Li²⁺ in a narrow cone: hypervirial bounds

In atomic units, H = −½∇² − 3/r acts in the 3D continuum region r < 6, cos θ > √(3/5), with ψ = 0 at r = 6 and ψ = 0 on the cone. Use moments of the density to locate E, the second level with the angular factor 5cos³θ − 3cos θ, and its force on the wall at r = R = 6, meaning −∂E/∂R at fixed potential. Levels are counted within that sector.

Bounds, including intermediate ones, are rounded outwards (lower ones down, upper ones up). Gaps come from the printed numbers.

With r = 6x and e = 72E, u = r × (radial function) obeys −u″ + Qu = eu, where Q = 12/x² − 36/x. Let ∫u² dx = 1 and w = u′(1)². For g(0) = 0, the commutator with g∂ + ∂g gives ⟨Dg⟩ = g(1)w, where Dg = ½g‴ + 2(e − Q)g′ − Q′g. So
  g = x: w = 2e + 36⟨1/x⟩
  g = x²: w = 4e⟨x⟩ − 24⟨1/x⟩ + 108
  g = x³: w = 6e⟨x²⟩ − 45 + 180⟨x⟩
  g = x⁴: w = 8e⟨x³⟩ − 60⟨x⟩ + 252⟨x²⟩
  g = x⁵: w = 10e⟨x⁴⟩ − 66⟨x²⟩ + 324⟨x³⟩
  g = x⁶: w = 12e⟨x⁵⟩ − 60⟨x³⟩ + 396⟨x⁴⟩
  g = x⁷: w = 14e⟨x⁶⟩ − 39⟨x⁴⟩ + 468⟨x⁵⟩
  g = x⁸: w = 16e⟨x⁷⟩ + 540⟨x⁶⟩
If Dg > 0 inside and g(1) ≤ 0, the two sides have opposite signs, so no level has that e. Dg is linear in e, so checking two energies excludes all between. The windows below are placed knowing the levels, from local-energy bounds.

g = x − 17x² + 146x³ − 651x⁴ + 1496x⁵ − 1800x⁶ + 1081x⁷ − 256x⁸ has g(1) = 0 and
  x·Dg = e(2x − 68x² + 876x³ − 5208x⁴ + 14960x⁵ − 21600x⁶ + 15134x⁷ − 4096x⁸) + 444 − 8406x + 65340x² − 262788x³ + 592704x⁴ − 754959x⁵ + 505908x⁶ − 138240x⁷.
At e = 5 that is 444 − 8396x + 65000x² − 258408x³ + 566664x⁴ − 680159x⁵ + 397908x⁶ − 62570x⁷ − 20480x⁸, which stays above 1.3 on 0 < x < 1, coming closest near x = 0.76.
At e = 9 that is 444 − 8388x + 64728x² − 254904x³ + 545832x⁴ − 620319x⁵ + 311508x⁶ − 2034x⁷ − 36864x⁸, which stays above 0.82 on 0 < x < 1, coming closest near x = 0.42.
This excludes 5 ≤ e ≤ 9.

g = 6x − 99x² + 704x³ − 2607x⁴ + 5120x⁵ − 4663x⁶ + 3654x⁸ − 2805x⁹ + 690x¹⁰ has g(1) = 0 and
  x·Dg = e(12x − 396x² + 4224x³ − 20856x⁴ + 51200x⁵ − 55956x⁶ + 58464x⁸ − 50490x⁹ + 13800x¹⁰) + 2592 − 42372x + 283140x² − 994884x³ + 1938660x⁴ − 1846548x⁵ + 1804860x⁷ − 1617300x⁸ + 471960x⁹.
At e = 17 that is 2592 − 42168x + 276408x² − 923076x³ + 1584108x⁴ − 976148x⁵ − 951252x⁶ + 1804860x⁷ − 623412x⁸ − 386370x⁹ + 234600x¹⁰, which stays above 3.4 on 0 < x < 1, coming closest near x = 0.69.
At e = 24 that is 2592 − 42084x + 273636x² − 893508x³ + 1438116x⁴ − 617748x⁵ − 1342944x⁶ + 1804860x⁷ − 214164x⁸ − 739800x⁹ + 331200x¹⁰, which stays above 2 on 0 < x < 1, coming closest near x = 0.42.
This excludes 17 ≤ e ≤ 24.

Local-energy bounds show that the second level is the only one between e = 24 and 74, with the next Δ ≈ 70.6 higher. For each degree of g, linear programs extend chains of excluded windows inwards from those two values until the steps become small, each aimed part of the way to the known level and checked exactly. On what is left, any g with g(1) = 1 puts w between the extremes of Dg.
degree | new windows | e ≥ | e ≤ | gap/Δ | w ≥ | w ≤ | seconds
4 | 0 | 24 | 74 | 0.71 | – | – | 0.05
6 | 0 | 24 | 74 | 0.71 | – | – | 0.07
8 | 0 | 24 | 74 | 0.71 | – | – | 0.1
10 | 5 | 31 | 74 | 0.61 | – | – | 0.2
12 | 14 | 37.0 | 42.4 | 0.076 | 146 | 158 | 0.6
14 | 12 | 38.54 | 39.28 | 0.010 | 149.5 | 151.2 | 0.7
16 | 12 | 38.793 | 38.892 | 0.0014 | 150.12 | 150.34 | 0.9
The best of these give 0.5387 ≤ E ≤ 0.5402, and the force w/(2R³) = w/432 lies between 0.34750 and 0.34801.

The eigenfunction has e ≈ 38.9, ⟨1/x⟩ ≈ 2.015, ⟨x⟩ ≈ 0.5831 and ⟨x²⟩ ≈ 0.3874 (uncertified), so the first relation reads w ≈ 77.8 + 72.5 ≈ 150.